Stretching zero-point energy of dimethyl sulfone

Consider the 6 bonds to hydrogen of dimethyl sulfone (SMILES CS(C)(=O)=O), leaving out all other motion: 1, 2, 3 and 4 are C–H (1.098 Å, a = 1.92 Å⁻¹); 5 and 6 are C–H (1.099 Å, a = 1.91 Å⁻¹). With Δrᵢ a bond's extension and aᵢ its Morse parameter, let xᵢ = aᵢΔrᵢ ∈ ℝ, pᵢ = −i∂/∂xᵢ and yᵢ = 1 − exp(−xᵢ). Wilson's kinetic matrix and B3LYP/def2-SVP force constants, rounded and without couplings under 0.4%, give symmetric matrices g and f. In cm⁻¹, H = p·gp + y·fy, with

p·gp = 66.8(p₁² + p₂² + p₃² + p₄²) + 66.1(p₅² + p₆²) − 3.9(p₁p₂ + p₃p₄) − 3.6(p₁p₅ + p₂p₅ + p₃p₆ + p₄p₆),
y·fy = 37200(y₁² + y₂² + y₃² + y₄²) + 37600(y₅² + y₆²).

Bound its lowest eigenvalue E. All claims are about this model, not about experiment.

Bounds, including any figure marked "at least", are rounded outwards (lower ones down, upper ones up); within lower bounds, ε and d·η/2 are rounded up, and the bonds' energies down. The percentages below come from the printed numbers.

Uncoupled, each bond would be a Morse oscillator with energy √(gᵢᵢfᵢᵢ) − gᵢᵢ/4, in all 4·1559.676 + 2·1559.977 = 9358.658. Since |2gᵢⱼpᵢpⱼ| ≤ ε(gᵢᵢpᵢ² + gⱼⱼpⱼ²) for ε = |gᵢⱼ|/√(gᵢᵢgⱼⱼ), and likewise for f, paying for the cross terms leaves the shares (0.942, 0.942, 0.942, 0.942, 0.944, 0.944) of the gᵢᵢ and (1, 1, 1, 1, 1, 1) of the fᵢᵢ. So E ≥ 4·1514.24 + 2·1516.12 = 9089.2, and with one quantum in bond 1 the next level is at least 12023.31.

Completing a square with any vector field F(x) gives p·gp ≥ div F − F·g⁻¹F. Take F = N(y − η) for a matrix N with diagonal d, so that div F = Σdᵢ(1 − yᵢ), and put η = f⁻¹d/2. What remains is a quadratic form, and

E ≥ tr N − d·η/2 whenever f − Nᵀg⁻¹N ⪰ 0.

For N = diag(1531.3, 1531.3, 1531.3, 1531.3, 1533.1, 1533.1) that matrix has the pivots 2040, 1500, 2040, 1500, 12.3, 12.3, and E ≥ 9191.4 − 94.29. The choice N = √(gf) makes the matrix vanish. Its trace is half the sum of the harmonic frequencies 3063.9, 3063.9, 3194.3, 3194.3, 3198.4, 3198.4, which before their rounding is at least 9456.652. It has d = (1576.06, 1576.06, 1576.06, 1576.06, 1576.21, 1576.21) and η = (0.0212, 0.0212, 0.0212, 0.0212, 0.0210, 0.0210), whose unrounded values give d·η/2 ≤ 99.811.

From above, take the product of exp(−bᵢ(1 − mᵢ)xᵢ + bᵢyᵢ), with b = (23.6, 23.6, 23.6, 23.6, 23.85, 23.85) and means ⟨y⟩ = m = (0.0212, 0.0212, 0.0212, 0.0212, 0.021, 0.021). Its energy is 4629.50 (kinetic) + 4629.12 (variances) + 100.04 (m·fm). Ritz's method multiplies it by polynomials in y. Each distance below is to the best opposite bound, 9356.854475 or 9356.854477, relative to the anharmonic correction 99.811.

method | bound | distance | time
N diagonal | ≥ 9097.11 | 260% | 30 ms
N on bonds that meet (18 entries) | ≥ 9356.841 | 0.014% | 20 ms
N full (36 entries) | ≥ 9356.841 | 0.014% | 6 ms
degree 0 (1 function) | ≤ 9358.7 | 1.8% | 30 ms
degree 2 (28 functions) | ≤ 9356.881 | 0.027% | 40 ms
degree 4 (210 functions) | ≤ 9356.854524 | 4.9×10⁻⁵% | 60 ms
degree 6 (924 functions) | ≤ 9356.854477 | 2.0×10⁻⁶% | 60 ms

Temple's inequality, with the variance 0.002612 at degree 6 and the next level's bound 12023.31, gives E ≥ 9356.854475. That beats the full N. So 9356.854475 ≤ E ≤ 9356.854477 for dimethyl sulfone, and the uncoupled value is too high by at least 1.8.

Forcing some entries of N to zero, and maximizing its trace again, shows what the 5 kinds of pair with the largest |NᵢⱼNⱼᵢ| are worth; the loss is the fall in the lower bound. Couplings are relative to the geometric mean of the diagonal, and the correlation of the y's is the Ritz state's.

pairs | bonds | in g | in f | correlation | loss
(1,2) (3,4) | C–H, C–H | −0.029 | 0 | −0.015 | 90
(1,5) (2,5) (3,6) (4,6) | C–H, C–H | −0.027 | 0 | −0.014 | 120
(1,3) (2,4) | C–H, C–H | 0 | 0 | −1×10⁻¹¹ | <0.3
(1,4) (2,3) | C–H, C–H | 0 | 0 | −1×10⁻¹¹ | <0.3
(1,6) (2,6) (3,5) (4,5) | C–H, C–H | 0 | 0 | 0.000 | <0.3

For other masses, recalculate the full N, and the Ritz value at degree 6 with b and m adapted to the new g. A deuteron on bond 1 makes g₁₁ = 35.99 and 8944.883 ≤ E ≤ 8944.899. A deuteron on bond 5 makes g₅₅ = 35.61 and 8944.750 ≤ E ≤ 8944.765. In this model deuterium therefore prefers bond 5 (C–H), by at least 0.11 cm⁻¹.

Gaps and ratios use the printed bounds unless stated. Intermediate decimals and uncertified values are each rounded from full precision. The final lower bound is from Temple's inequality.